Anticommutation bounds for the Kitaev model in a field on a Möbius ladder with 6 rungs

With Pauli matrices X, Y, Z on 12 sites, H is the sum of
−2XᵢXⱼ on i–j = 1–2, 3–4, 5–6, 7–8, 9–10, 11–12
−YᵢYⱼ on i–j = 1–7, 2–3, 4–5, 6–12, 8–9, 10–11
−ZᵢZⱼ on i–j = 1–12, 2–8, 3–9, 4–10, 5–11, 6–7
−Zᵢ on every site
Bound its lowest eigenvalue E₀.

Bounds, including those on the stars' eigenvalues, are rounded outwards (lower ones down, upper ones up). Percentages come from the printed bounds.

The 30 terms alone give E₀ ≥ −6×2 − 24×1 = −36. If strings P anticommute in pairs, (Σ cP)² = Σ c². Split H into such groups, and add up their minima:
  −2X₁X₂ − Y₁Y₇ − Z₁Z₁₂ ≥ −√6
  −2X₃X₄ − Y₂Y₃ − Z₃Z₉ ≥ −√6
  −2X₅X₆ − Y₄Y₅ − Z₅ ≥ −√6
  −2X₇X₈ − Y₈Y₉ − Z₂Z₈ ≥ −√6
  −2X₉X₁₀ − Y₁₀Y₁₁ − Z₁₀ ≥ −√6
  −2X₁₁X₁₂ − Y₆Y₁₂ − Z₁₂ ≥ −√6
  the 12 terms left, one by one, ≥ −12
So E₀ ≥ −6×√6 − 12×1 ≥ −26.697.

Halving some terms between two groups does better:
  −X₁X₂ − 0.5Y₁Y₇ − Z₁ ≥ −1.5
  −X₁X₂ − 0.5Y₂Y₃ − Z₂ ≥ −1.5
  −X₃X₄ − 0.5Y₂Y₃ − Z₃ ≥ −1.5
  −X₃X₄ − 0.5Y₄Y₅ − Z₄Z₁₀ ≥ −1.5
  −X₅X₆ − 0.5Y₄Y₅ − Z₅ ≥ −1.5
  −X₅X₆ − 0.5Y₆Y₁₂ − Z₆ ≥ −1.5
  −X₇X₈ − 0.5Y₁Y₇ − Z₆Z₇ ≥ −1.5
  −X₇X₈ − 0.5Y₈Y₉ − Z₈ ≥ −1.5
  −X₉X₁₀ − 0.5Y₈Y₉ − Z₉ ≥ −1.5
  −X₉X₁₀ − 0.5Y₁₀Y₁₁ − Z₁₀ ≥ −1.5
  −X₁₁X₁₂ − 0.5Y₆Y₁₂ − Z₁₂ ≥ −1.5
  −X₁₁X₁₂ − 0.5Y₁₀Y₁₁ − Z₅Z₁₁ ≥ −1.5
  the 6 terms left, one by one, ≥ −6
So E₀ ≥ −12×1.5 − 6×1 ≥ −24.000.

Or split H into stars, each with the field on a site and half of each of its bonds. Their lowest eigenvalues are at least −1.871 for {1…12}, so E₀ ≥ −22.452.

From above, take a stabilizer state with Z₁ = Z₂ = Z₃ = Z₄ = Z₅ = Z₆ = Z₇ = Z₈ = Z₉ = Z₁₀ = Z₁₁ = Z₁₂ = +1. Then Z₁Z₁₂ = Z₁·Z₁₂ = +1, Z₂Z₈ = Z₂·Z₈ = +1, Z₃Z₉ = Z₃·Z₉ = +1, Z₄Z₁₀ = Z₄·Z₁₀ = +1, Z₅Z₁₁ = Z₅·Z₁₁ = +1 and Z₆Z₇ = Z₆·Z₇ = +1. The other 12 terms average 0, as each anticommutes with one of these (X₁X₂ with Z₁, X₃X₄ with Z₃, X₅X₆ with Z₅, X₇X₈ with Z₇, X₉X₁₀ with Z₉, X₁₁X₁₂ with Z₁₁, Y₁Y₇ with Z₁, Y₂Y₃ with Z₂, …). So E₀ ≤ −18×1 = −18.

A Lanczos vector on 4096 states certifies E₀ ≤ −21.57081. Relative to that upper bound, the groups are 11% off, the stars 4.1% and the stabilizer state 17%. A moment bound minimizes ⟨H⟩ requiring only ⟨O†O⟩ ≥ 0, for O in the span of 1 and:
  the 36 single Paulis (66 moments after symmetry): E₀ ≥ −24.554, 14% off
  the 30 terms, knowing only which anticommute (Lovász): E₀ ≥ −22.450, 4.1% off
  the terms, with their true products (112 moments): E₀ ≥ −21.807, 1.1% off
  + all strings on a site or bond (966 moments, 1 s): E₀ ≥ −21.591, 0.094% off
  + products of touching terms (1293 moments, 2 s): E₀ ≥ −21.5802, 0.044% off

Uncertified means of each type of term:
term | Lovász | last relaxation | a ground state
XX | 0.535 | 0.461 | 0.460
YY | 0.267 | 0.214 | 0.210
ZZ | 0.802 | 0.751 | 0.751
Z | 0.802 | 0.855 | 0.857